The second light-hole miniband of a GaAs/AlGaAs superlattice with five layers in 28.2 nm

At zero in-plane momentum, a light hole's envelope u(z) has H = −(d/dz) p (d/dz) + V, with p = (38.1/m) meV nm² for a relative mass m. These model layers repeat without end:

layer | material | d (nm) | V (meV) | m
1 | Al0.2Ga0.8As | 1.2 | 100 | 0.11
2 | GaAs | 10 | 0 | 0.09
3 | Al0.1Ga0.9As | 5 | 50 | 0.1
4 | Al0.4Ga0.6As | 2 | 200 | 0.13
5 | GaAs | 10 | 0 | 0.09

Enclose miniband 2 for all Bloch vectors, in meV.

All bounds are rounded outwards (lower ones down, upper ones up). Widths, gaps and percentages come from the printed bounds.

A free (Neumann) cut lets u jump, so it can only lower the levels. A hard (Dirichlet) one forces u = 0, and can only raise them. Neither leaves any dependence on the Bloch vector. Cutting all five interfaces leaves boxes with levels V + p(jπ/d)², from j = 0 if free and j = 1 if hard. Here p ≈ 346.4, 423.3, 381, 293, 423.3 and pπ²/d² ≈ 2374, 41.8, 150, 723, 41.8. Rounded outwards, the free levels start 0, 0, 41 and the hard ones 42, 42, 168.

Cutting through the middles of layers 1 and 4 leaves two wells.

between layers | lowest free levels ≥ | lowest hard levels ≤
1 and 4 | 11.8, 53.7 | 21.8, 79.5
4 and 1 | 12.7, 64.1 | 29.6, 118.9

Sorted, these put miniband 2 in [12.7, 29.6] and miniband 3 above 53.7, which proves a gap between them.

Each level is certified by a count. A layer's solution with end values u and w gives ⟨H − E⟩ = a(u² + w²) − 2buw, where q = √(|E − V|/p), a = pq cot qd and b = pq/sin qd (hyperbolic if E < V). Adding these forms gives an exact Schur complement, a cyclic matrix in which neighbouring interfaces couple by −b (the last by +b if u is antiperiodic). So the levels below E number Σ ⌊qd/π⌋, over layers with E > V, plus that matrix's negative pivots (Wittrick–Williams).

By Floquet theory the bottom of miniband 2 is the second antiperiodic level. At E = 23.5, with p and q unrounded in the later columns:

layer | E − V | q | qd | a | b
1 | −76.5 | 0.4700 | 0.564 | 318.61 | 273.89
2 | 23.5 | 0.2356 | 2.356 | −99.72 | 141.04
3 | −26.5 | 0.2637 | 1.319 | 115.97 | 57.90
4 | −176.5 | 0.7760 | 1.552 | 248.80 | 100.87
5 | 23.5 | 0.2356 | 2.356 | −99.72 | 141.04

From the interface before layer 1, the diagonal is 218.89, 218.89, 16.25, 364.77, 149.08 and the corner entry 141.04. These rounded entries have pivots 219, −124, 177, 346, 0.99, of the same signs as the exact ones, so the count is 0 + 1 = 1 and the bottom is above 23.5.

The top of miniband 2 is the second periodic level. At E = 24.9:

layer | E − V | q | qd | a | b
1 | −75.1 | 0.4656 | 0.559 | 318.07 | 274.15
2 | 24.9 | 0.2425 | 2.425 | −117.93 | 156.36
3 | −25.1 | 0.2567 | 1.283 | 114.06 | 58.71
4 | −175.1 | 0.7730 | 1.546 | 248.09 | 101.15
5 | 24.9 | 0.2425 | 2.425 | −117.93 | 156.36

From the interface before layer 1, the diagonal is 200.14, 200.14, −3.87, 362.15, 130.16 and the corner entry −156.36. These rounded entries have pivots 200, −175, 136, 337, −0.47, of the same signs as the exact ones, so the count is 0 + 2 = 2 and the top is below 24.9.

Bisecting on the same count gives the levels for each choice of cut:

cut at | bottom ≥ | top ≤ | excess over the last row's width | time
every interface | 0 | 42 | 2922% | –
every barrier | 12.7 | 29.6 | 1116% | 0.4 s
middle of layer 1 only | 14.0 | 26.8 | 821% | 0.1 s on average
middle of layer 2 only | 15.7 | 55.7 | 2778% | –
middle of layer 3 only | 22.61 | 25.94 | 140% | –
middle of layer 4 only | 22.68 | 25.78 | 123% | –
middle of layer 5 only | 22.3 | 53.9 | 2173% | –
no cut | 23.51 | 24.90 | – | 66 ms

The free cut in layer 1 loses about 9.5 at the bottom. Adding γu² just after it and subtracting γu² just before it changes nothing in the uncut crystal, but makes the bound 22.26 at γ = −260, 23.51 at γ = −510 and 22.73 at γ = −1000 meV nm. These γ are chosen from the uncut crystal's edge state, as about half, once and twice its p(du/dz)/u ≈ −513 there.

With no cut, the bottom is also at most 23.52 and the top at least 24.89, so the width lies in [1.37, 1.39]. Miniband 1 ends in [13.03, 13.04], so the gap below lies in [10.47, 10.49]. Miniband 3 starts in [57.77, 57.78], so the gap above lies in [32.87, 32.89].